14 + 2 unequal charges on the sphere S² with the Yukawa repulsion exp(−2r)/r

16 classical particles lie on the unit sphere in ℝ³: 14 of kind A with charge q = 1 and 2 of kind B with charge q = 4. A pair at chord distance r has the energy qq′ times exp(−2r)/r. Enclose the lowest total energy E₀.

Bounds are rounded outwards (lower ones down, upper ones up). Unless stated otherwise, gaps come from the printed bounds, and shares of the gap are rounded so that they add up.

Write exp(−2r)/r as f(t), with t = x·y = 1 − r²/2. The zonal polynomials of S² are P₁ = t, P₂ = (3t² − 1)/2, P₃ = (5t³ − 3t)/2, P₄ = (35t⁴ − 30t² + 3)/8, … By the addition theorem, Σ_ij z_i z_j P_k(t_ij) ≥ 0 for any weights z.

First take z = q. Then any h = Σ c_k P_k ≤ f with c₁, c₂, … ≥ 0 gives E₀ ≥ [484c₀ − 46h(1)]/2, as Σq = 22 and Σq² = 46. That is the Delsarte–Yudin problem for M = 242/23 ≈ 10.522 equal particles. If their low multipoles vanished, a particle's partners would have Σ t^j = M⟨t^j⟩ − 1, with the uniform average ⟨t^j⟩, that is −1, 2.5072, −1, 1.1043, −1, … The best h of degree m touches f at the nodes t of their Gauss or Radau rule, with weights w, and proves 23 Σ w f. The table uses the unrounded t and w.
m | t (w) | f(t) | lower bound
1 | −0.105 (9.52) | 0.03440 | 7.53
2 | −1 (2.28), 0.177 (7.24) | 0.009158, 0.05988 | 10.45
3 | −0.658 (4.31), 0.351 (5.22) | 0.01439, 0.08997 | 12.21
4 | −1 (0.71), −0.517 (4.1), 0.387 (4.72) | 0.009158, 0.01761, 0.09852 | 12.50

A single h touches f at the same t for all pairs, whatever their charges. Instead give pairs of the kinds a and b their own h_ab = c_ab + Σ G_k[a, b] P_k ≤ f. If the matrices G_k are positive semidefinite, each multipole term T_k = ½ Σ_ij q_i q_j G_k[a_i, a_j] P_k(t_ij) is nonnegative, and E is a constant plus Σ_pairs qq′(f − h_ab) + Σ T_k. A certificate of degree 4, checked in interval arithmetic, is
h_AA = 0.10975 + 0.216 P₁ + 0.1878 P₂ + 0.1168 P₃ + 0.0444 P₄
h_AB = 0.08905 + 0.1497 P₁ + 0.1045 P₂ + 0.0452 P₃ + 0.01 P₄
h_BB = 0.06995 + 0.1038 P₁ + 0.0582 P₂ + 0.0175 P₃ + 0.0023 P₄
The G_k pass an exact positivity test, with determinants 1.1×10⁻⁵, 9.7×10⁻⁶, 9.6×10⁻⁷, 2.1×10⁻⁶. The constant is qq′c_ab for each pair, less ½q² Σ_k G_k[a, a] for each particle:
E₀ ≥ 91 × 0.10975 + 112 × 0.08905 + 16 × 0.06995 − 7 × 0.565 − 16 × 0.1818 = 14.21625.

Semidefinite programs give the best certificates. The middle columns are the dual optimum's nearest shell with at least 0.05 partners, as t (partners), and are uncertified.
degree | A around A | A around B | B around B | lower bound | seconds
1 | −0.012 (13) | −0.146 (14) | −0.293 (1) | 7.69 | 0.09
2 | 0.306 (10) | 0.113 (10.27) | −0.118 (1) | 10.93 | 0.1
4 | 0.608 (5.24) | 0.286 (8.26) | −0.076 (0.32) | 14.226 | 0.2
5 | 0.642 (4.37) | 0.349 (7.54) | −0.741 (1) | 14.650 | 0.2
6 | 0.65 (4.1) | 0.388 (6.71) | −0.577 (0.2) | 14.7909 | 0.3
10 | 0.653 (4.04) | 0.382 (6.83) | −0.532 (0.19) | 14.79567 | 0.6
18 | 0.655 (4.01) | 0.38 (6.88) | −0.552 (0.14) | 14.79743 | 1.1

The best of 800 numerical descents (point group D7d) has its nearest pairs in these ranges (up to four in a row).
pairs | t (partners) | energy of all such pairs
A around A | 0.68 to 0.64 (4), 0.05 (2), −0.05 (2), −0.64 to −0.68 (4) | 8.11035
A around B | 0.37 (7), −0.37 (7) | 6.54878
B around B | −1 (1) | 0.14653
So 14.79743 ≤ E₀ ≤ 14.80566. Relative to the upper bound, the gap is 16% with a single h of degree 4, and with matrices 48% at degree 1, 26% at 2, 3.9% at 4, 1.1% at 5, 0.10% at 6, 0.067% at 10 and 0.056% at 18.

From unrounded values, the last gap comes from f − h on AA pairs (77%), T₁₈ (7%), T₁₀ (6%), T₂ (5%) and other terms, each no larger (5% in all). In the degree-18 certificate, the top eigenvectors of G₁, G₂, …, times the charges, weight a B 2.6, 2.01, 1.3, 0.45, −0.41, −1.75 times as much as an A, against the charge ratio 4.